From DQ towards DQG, one inequality at a time: the methyl anion (CH₃⁻) with C–H at 2.3 Å, (8e, 7o)

The model geometry is C3v, with these bond lengths in Å: each C–H 1.14. Angle: H1–C–H2 100°. From there C–H1, C–H2 and C–H3 are set to 2.3 Å, the pieces moving rigidly. H is the Coulomb Hamiltonian of 8 electrons in the 7 natural orbitals of a ¹A′ CASSCF/cc-pVDZ solution, with 1 inner orbital (1 a′) kept full. This finite model is defined by its integrals in double precision, and its lower bounds say nothing about the continuum.

Orbitals (Cs labels; main atomic weights):
1 (a′): C 2s
2 (a′): σ(C–H1); H1 1s 41%, C 2p 37%
3 (a″): σ(C–H2, C–H3); H2/H3 1s 61%, C 2p 37%
4 (a′): σ(C–H); H 1s 59%, C 2p 37%
5 (a′): σ*(C–H); C 2p 61%, H 1s 37%
6 (a′): σ*(C–H1); C 2p 61%, H1 1s 25%
7 (a″): σ*(C–H2, C–H3); C 2p 61%, H2/H3 1s 38%

The determinant Φ with occupations |2222000⟩ lies at −39.0647 hartree. E is H's lowest singlet eigenvalue, in millihartree (mEh) from there, and −E will be called the correlation energy. Starting from the DQ lower bound, how much does each short violated inequality of type G buy?

Energy bounds are rounded outwards (lower ones down, upper ones up). The gaps and percentages that follow come from the printed numbers.

⟨H⟩ is linear in the one- and two-electron density matrices (the moments), so its minimum under conditions that every state obeys is a lower bound, here certified in interval arithmetic. The minimizing moments are called the optimum. With annihilators a, occupations n = a†a and their total N, ⟨B†B⟩ ≥ 0 for any linear combination B of monomials aa (D), a†a† (Q) or a†a (G). The moments are spin-invariant, and obey the sum rules ⟨X(N − 8)⟩ = ⟨XS_z⟩ = 0 for X = 1 or a†a.

Full CI (260 ¹A′ functions) gives a state Ψ with the leading weights |2222000⟩ 0.638, |2121110⟩ 0.058, |2211101⟩ 0.058, |2202002⟩ 0.039, |2022020⟩ 0.039, |2220200⟩ 0.034 and occupations 1.986, 1.745, 1.745, 1.714, 0.281, 0.264, 0.264. Ψ proves E ≤ −212.87 and is numerically exact, so a lower bound's gap to that is its own slack. DQ gives E ≥ −698.1, a gap of 228% of the correlation energy, and DQG gives E ≥ −232.51 (9.2%, in 0.2 s). Each step below finds a few monomials that expose a violation in the last optimum, imposes the condition on all their combinations (a small block of its matrix), and minimizes again. Progress is given as a share of the way from DQ to DQG. Moments are uncertified, and those of the DQ optimum include the occupations 1.722, 1.000, 1.000, 1.147, 1.131, 1.000, 1.000.

Step 1. The optimum violates G on orbitals 3 [σ(C–H2, C–H3)] and 7 [σ*(C–H2, C–H3)]. For B = a†₃↑a₇↑, B†B = (1−n₃↑)n₇↑ = n₇↑ − n₃↑n₇↑ has the mean 0.086 in Ψ, but −0.500 in that optimum. Then E ≥ −697.7, up by 0.4, and 0.1% of the way.

Step 2. The optimum violates G on orbitals 3 [σ(C–H2, C–H3)], 4 [σ(C–H)], 5 [σ*(C–H)] and 7 [σ*(C–H2, C–H3)]. Take B₁ = a†₃↑a₇↑ and B₂ = a†₄↓a₅↓.
rounded mean of | Ψ | after step 1
B₁†B₁ = (1−n₃↑)n₇↑ = n₇↑ − n₃↑n₇↑ | 0.086 | 0.000
B₂†B₂ = (1−n₄↓)n₅↓ = n₅↓ − n₄↓n₅↓ | 0.085 | −0.037
B₁†B₂ = a†₇↑a₃↑a†₄↓a₅↓ = −a†₄↓a†₇↑a₅↓a₃↑ | −0.005 | −0.405
The last column's −0.037 for B₂ is already impossible, and the cross term makes it worse. For B = B₁ + B₂, ⟨B†B⟩ = 0.000 − 0.037 − 2×0.405 = −0.847, against 0.161 in Ψ. Then E ≥ −697.3, up by 0.4, and 0.2% of the way.

Step 3. The optimum violates G on orbitals 2 [σ(C–H1)], 5 [σ*(C–H)] and 7 [σ*(C–H2, C–H3)]. Take B₁ = a†₇↓a₂↓ and B₂ = a†₅↑a₇↑.
rounded mean of | Ψ | after step 2
B₁†B₁ = n₂↓(1−n₇↓) = n₂↓ − n₂↓n₇↓ | 0.769 | 0.268
B₂†B₂ = (1−n₅↑)n₇↑ = n₇↑ − n₅↑n₇↑ | 0.117 | 0.028
B₁†B₂ = a†₂↓a₇↓a†₅↑a₇↑ = −a†₂↓a†₅↑a₇↓a₇↑ | 0.000 | 0.620
In the last column the cross term's size exceeds the Cauchy–Schwarz limit √(0.268×0.028) = 0.087. For B = B₁ − B₂, ⟨B†B⟩ = 0.268 + 0.028 − 2×0.620 = −0.944, against 0.886 in Ψ. Then E ≥ −695.9, up by 1.4, and 0.5% of the way.

Step 4. The optimum violates G on orbitals 3 [σ(C–H2, C–H3)], 4 [σ(C–H)], 5 [σ*(C–H)] and 7 [σ*(C–H2, C–H3)]. Take B₁ = a†₄↑a₃↑ and B₂ = a†₅↓a₇↓.
rounded mean of | Ψ | after step 3
B₁†B₁ = n₃↑(1−n₄↑) = n₃↑ − n₃↑n₄↑ | 0.128 | 0.065
B₂†B₂ = (1−n₅↓)n₇↓ = n₇↓ − n₅↓n₇↓ | 0.117 | 0.020
B₁†B₂ = a†₃↑a₄↑a†₅↓a₇↓ = a†₃↑a†₅↓a₇↓a₄↑ | −0.065 | −0.402
In the last column the cross term's size exceeds the Cauchy–Schwarz limit √(0.065×0.020) = 0.036. For B = B₁ + B₂, ⟨B†B⟩ = 0.065 + 0.020 − 2×0.402 = −0.719, against 0.115 in Ψ. Then E ≥ −695.1, up by 0.8, and 0.6% of the way.

Step 5. The optimum violates G on orbitals 3 [σ(C–H2, C–H3)] and 7 [σ*(C–H2, C–H3)]. Take B₁ = a†₇↓a₃↓ and B₂ = a†₃↑a₇↑.
rounded mean of | Ψ | after step 4
B₁†B₁ = n₃↓(1−n₇↓) = n₃↓ − n₃↓n₇↓ | 0.827 | 0.083
B₂†B₂ = (1−n₃↑)n₇↑ = n₇↑ − n₃↑n₇↑ | 0.086 | 0.079
B₁†B₂ = a†₃↓a₇↓a†₃↑a₇↑ = a†₃↑a†₃↓a₇↓a₇↑ | −0.208 | −0.558
In the last column the cross term's size exceeds the Cauchy–Schwarz limit √(0.083×0.079) = 0.081. For B = B₁ + B₂, ⟨B†B⟩ = 0.083 + 0.079 − 2×0.558 = −0.954, against 0.497 in Ψ. Then E ≥ −691.4, up by 3.7, and 1.4% of the way.

Step 6. The optimum violates G on orbitals 2 [σ(C–H1)], 4 [σ(C–H)], 5 [σ*(C–H)] and 6 [σ*(C–H1)]. Take B₁ = a†₂↑a₆↑ and B₂ = a†₄↓a₅↓.
rounded mean of | Ψ | after step 5
B₁†B₁ = (1−n₂↑)n₆↑ = n₆↑ − n₂↑n₆↑ | 0.086 | 0.087
B₂†B₂ = (1−n₄↓)n₅↓ = n₅↓ − n₄↓n₅↓ | 0.085 | 0.059
B₁†B₂ = a†₆↑a₂↑a†₄↓a₅↓ = −a†₄↓a†₆↑a₅↓a₂↑ | 0.005 | 0.396
In the last column the cross term's size exceeds the Cauchy–Schwarz limit √(0.087×0.059) = 0.072. For B = B₁ − B₂, ⟨B†B⟩ = 0.087 + 0.059 − 2×0.396 = −0.646, against 0.161 in Ψ. Then E ≥ −690.6, up by 0.8, and 1.6% of the way.

Step 7. The optimum violates G on orbitals 3 [σ(C–H2, C–H3)], 5 [σ*(C–H)], 6 [σ*(C–H1)] and 7 [σ*(C–H2, C–H3)]. Take B₁ = a†₃↑a₇↑, B₂ = a†₆↓a₅↓ and B₃ = a†₅↑a₆↑.
rounded mean of | Ψ | after step 6
B₁†B₁ = (1−n₃↑)n₇↑ = n₇↑ − n₃↑n₇↑ | 0.086 | 0.219
B₂†B₂ = n₅↓(1−n₆↓) = n₅↓ − n₅↓n₆↓ | 0.125 | 0.169
B₃†B₃ = (1−n₅↑)n₆↑ = n₆↑ − n₅↑n₆↑ | 0.117 | 0.111
B₁†B₂ = a†₇↑a₃↑a†₆↓a₅↓ = −a†₆↓a†₇↑a₅↓a₃↑ | 0.000 | −0.295
B₁†B₃ = a†₇↑a₃↑a†₅↑a₆↑ = −a†₅↑a†₇↑a₆↑a₃↑ | 0.000 | −0.269
B₂†B₃ = a†₅↓a₆↓a†₅↑a₆↑ = a†₅↑a†₅↓a₆↓a₆↑ | 0.034 | −0.249
For B = B₁ + B₂ + B₃, the last column gives ⟨B†B⟩ = 0.219 + 0.169 + 0.111 − 2×0.295 − 2×0.269 − 2×0.249 = −1.127, against 0.396 in Ψ. Then E ≥ −686.1, up by 4.5, and 2.6% of the way.

Step 8. The optimum violates G on orbitals 2 [σ(C–H1)], 3 [σ(C–H2, C–H3)], 6 [σ*(C–H1)] and 7 [σ*(C–H2, C–H3)]. Take B₁ = a†₇↓a₃↓, B₂ = a†₃↑a₇↑ and B₃ = a†₂↑a₆↑.
rounded mean of | Ψ | after step 7
B₁†B₁ = n₃↓(1−n₇↓) = n₃↓ − n₃↓n₇↓ | 0.827 | 0.473
B₂†B₂ = (1−n₃↑)n₇↑ = n₇↑ − n₃↑n₇↑ | 0.086 | 0.372
B₃†B₃ = (1−n₂↑)n₆↑ = n₆↑ − n₂↑n₆↑ | 0.086 | 0.239
B₁†B₂ = a†₃↓a₇↓a†₃↑a₇↑ = a†₃↑a†₃↓a₇↓a₇↑ | −0.208 | −0.419
B₁†B₃ = a†₃↓a₇↓a†₂↑a₆↑ = a†₂↑a†₃↓a₇↓a₆↑ | 0.084 | 0.297
B₂†B₃ = a†₇↑a₃↑a†₂↑a₆↑ = −a†₂↑a†₇↑a₆↑a₃↑ | −0.047 | 0.272
For B = B₁ + B₂ − B₃, the last column gives ⟨B†B⟩ = 0.473 + 0.372 + 0.239 − 2×0.419 − 2×0.297 − 2×0.272 = −0.892, against 0.509 in Ψ. Then E ≥ −680.3, up by 5.8, and 3.8% of the way.

Step 9. The optimum violates G on orbitals 2 [σ(C–H1)], 4 [σ(C–H)], 5 [σ*(C–H)] and 6 [σ*(C–H1)]. Take B₁ = a†₄↑a₂↑ and B₂ = a†₅↓a₆↓.
rounded mean of | Ψ | after step 8
B₁†B₁ = n₂↑(1−n₄↑) = n₂↑ − n₂↑n₄↑ | 0.128 | 0.075
B₂†B₂ = (1−n₅↓)n₆↓ = n₆↓ − n₅↓n₆↓ | 0.117 | 0.068
B₁†B₂ = a†₂↑a₄↑a†₅↓a₆↓ = a†₂↑a†₅↓a₆↓a₄↑ | 0.065 | 0.443
In the last column the cross term's size exceeds the Cauchy–Schwarz limit √(0.075×0.068) = 0.071. For B = B₁ − B₂, ⟨B†B⟩ = 0.075 + 0.068 − 2×0.443 = −0.743, against 0.115 in Ψ. Then E ≥ −677.3, up by 3.0, and 4.5% of the way.

Step 10. The optimum violates G on orbitals 2 [σ(C–H1)], 3 [σ(C–H2, C–H3)], 6 [σ*(C–H1)] and 7 [σ*(C–H2, C–H3)]. Take B₁ = a†₇↑a₂↓ and B₂ = a†₃↑a₆↓.
rounded mean of | Ψ | after step 9
B₁†B₁ = n₂↓(1−n₇↑) = n₂↓ − n₂↓n₇↑ | 0.767 | 0.058
B₂†B₂ = (1−n₃↑)n₆↓ = n₆↓ − n₃↑n₆↓ | 0.027 | 0.008
B₁†B₂ = a†₂↓a₇↑a†₃↑a₆↓ = −a†₂↓a†₃↑a₇↑a₆↓ | −0.084 | −0.185
In the last column the cross term's size exceeds the Cauchy–Schwarz limit √(0.058×0.008) = 0.022. For B = B₁ + B₂, ⟨B†B⟩ = 0.058 + 0.008 − 2×0.185 = −0.304, against 0.626 in Ψ. Then E ≥ −676.5, up by 0.8, and 4.6% of the way.

Some later steps, taken in the same way:
step | type | the block's lowest eigenvalue | E ≥ | of the way | gap over −E
15 | G | −0.099 | −667.3 | 6.6% | 213%
20 | G | −0.12 | −656.2 | 9.0% | 208%
30 | G | −0.064 | −646.0 | 11% | 203%
40 | G | −0.039 | −638.6 | 13% | 200%

At step 10, withdrawing the block of step 1, 2, 3, 4, 5, 6, 7, 8, 9 or 10 would cost under 0.1, under 0.1, under 0.1, 9.7, under 0.1, under 0.1, 3.4, 9.5, 3.6 or 0.8 mEh. After step 40, the whole matrix still has an eigenvalue of −1.6 in G.